Barta bounds for the even (2,0) level of charges 1 and 1 in a plane at R = 3

An electron in ℝ² has H = −½Δ − 1/r_A − 1/r_B in atomic units, with A and B fixed 3 apart. With ξ = (r_A+r_B)/3 and η = (r_B−r_A)/3, the even (2,0) state is f(ξ)g(η), where f has 2 nodes and g has no node. We enclose its energy E without any integral.

Bounds are rounded outwards (lower ones down, upper ones up). Gaps come from the printed bounds.

For E = −(2/9)p², 2r_Ar_B(H−E) acts on fg as the sum of
X = −(ξ²−1)∂² − ξ∂ + p²(ξ²−1) − 6ξ and Y = −(1−η²)∂² + η∂ + p²(1−η²).
X's third eigenvalue α and Y's lowest β grow with p and cancel at this level, so α + β ≥ 0 at some p proves E ≥ −(2/9)p². Barta's inequality, applied between the nodes, keeps them within the ranges of Xf/f and Yg/g for trial functions with the right numbers of nodes. These ratios have poles unless Xf and Yg vanish at the nodes.

From below, take p = 0.95, t = (ξ−1)/(ξ+1) in [0,1), and f = (ξ+1)^(2.658) e^(−0.95ξ)h(t). Then Xf/f has the term (1.9×3.158 − 6)ξ ≥ 0.0002, and the rest is −6.3792 − 5.7360t − [t(1−t)²h″ + (0.5 − 0.484t − 3.816t²)h′]/h. Put h = (t−0.1002)(t−0.4906)exp(∫v dt) with v ≈ 0.0149 − 0.0005t, which makes Xf vanish at 0.1002 and 0.4906. That makes the rest
−0.3775 + 0.0065t − 0.0068t² + 0.0003t³ + (1×10⁻⁵)t⁴ − (2×10⁻⁷)t⁵,
whose turning and end values are −0.3775 at t = 0, −0.3759 at 0.50 and −0.3774 at 1. Adding the ξ term's 0.0002, α ≥ −0.378.
Put g = exp(∫v dη) with v = 0.432η. Then Yg/g = 0.9025 − 0.9025η² − (1−η²)(0.432 + 0.1866η²) + η(0.432η)
= 0.4705 − 0.2251η² + 0.1866η⁴,
whose turning and end values are 0.4705 at η = 0, 0.4026 at ±0.78 and 0.4320 at ±1. So β ≥ 0.402, α + β ≥ 0.024, and E ≥ −(2/9)(0.95)² ≥ −0.2006. Here and below, coefficients are shown rounded, but each step and value uses the exact ones.

From above, take p = 0.945, and f = (ξ+1)^(2.6746) e^(−0.945ξ)h(t). Then Xf/f has the term (1.89×3.1746 − 6)ξ ≤ −0.000006, and the rest is −6.3923 − 5.8162t − [t(1−t)²h″ + (0.5 − 0.4308t − 3.8492t²)h′]/h. Put h = (t−0.10174)(t−0.49357)exp(∫v dt) with v ≈ 0.0163 + 0.0007t, which makes Xf vanish at 0.10174 and 0.49357. That makes the rest
−0.4729 − 0.0025t + 0.0042t² − 0.001t³ − (2×10⁻⁵)t⁴ − (4×10⁻⁷)t⁵,
whose turning and end values are −0.4729 at t = 0, −0.4733 at 0.34 and −0.4722 at 1. Adding the ξ term's −0.000006, α ≤ −0.472.
Put g = exp(∫v dη) with v = 0.4465η. Then Yg/g = 0.8930 − 0.8930η² − (1−η²)(0.4465 + 0.1994η²) + η(0.4465η)
= 0.4465 − 0.1994η² + 0.1994η⁴,
whose turning and end values are 0.4465 at η = 0, 0.3967 at ±0.71 and 0.4465 at ±1. So β ≤ 0.447, α + β ≤ −0.025, and E ≤ −(2/9)(0.945)² ≤ −0.1984.

At p = 0.95, α's floor −0.378 becomes −1.00 with the node 0.1002 at 0.0902, −2.56 with the node 0.1002 at 0.1102, −3.35 with the node 0.4906 at 0.4806 and −0.91 with the node 0.4906 at 0.5006. At p = 0.95, β's floor 0.402 becomes 0.00 without the coefficient 0.432. Without (ξ+1)^(2.658), Xf/f would fall like −5.05ξ and give no bound.

Tuning p, the nodes and the polynomials in the two exponents, of the listed degrees in t and η, gives these bounds on E. It starts from a fit to the finite-difference results below. The slack is how far the floors lie under α and β at the true p.
degrees | lower | upper | gap/(−E) | slack under α, β | time
2, 0 | −0.209 | −0.190 | 9.5% | 2×10⁻⁵, 0.4 | 0.1 s
2, 2 | −0.2000 | −0.1989 | 0.55% | 2×10⁻⁵, 0.02 | 90 ms
3, 4 | −0.199543 | −0.199486 | 0.029% | 1×10⁻⁶, 0.001 | 0.1 s
3, 6 | −0.1995161 | −0.1995131 | 0.0015% | 1×10⁻⁶, 7×10⁻⁵ | 0.1 s
4, 8 | −0.19951468 | −0.19951452 | 8.0×10⁻⁵% | <10⁻⁶, 3×10⁻⁶ | 0.1 s

Finite differences, uncertified, give E ≈ −0.199515 and α = −β ≈ −0.4239, with f vanishing at t ≈ 0.101 and 0.492. At degree 2, the best Yg/g touches its floor at ±0.78 (weight 1.00), the weights being the Lagrange multipliers of the search for the highest floor. As a distribution these have ⟨η²⟩ = 0.61, against the true 0.56.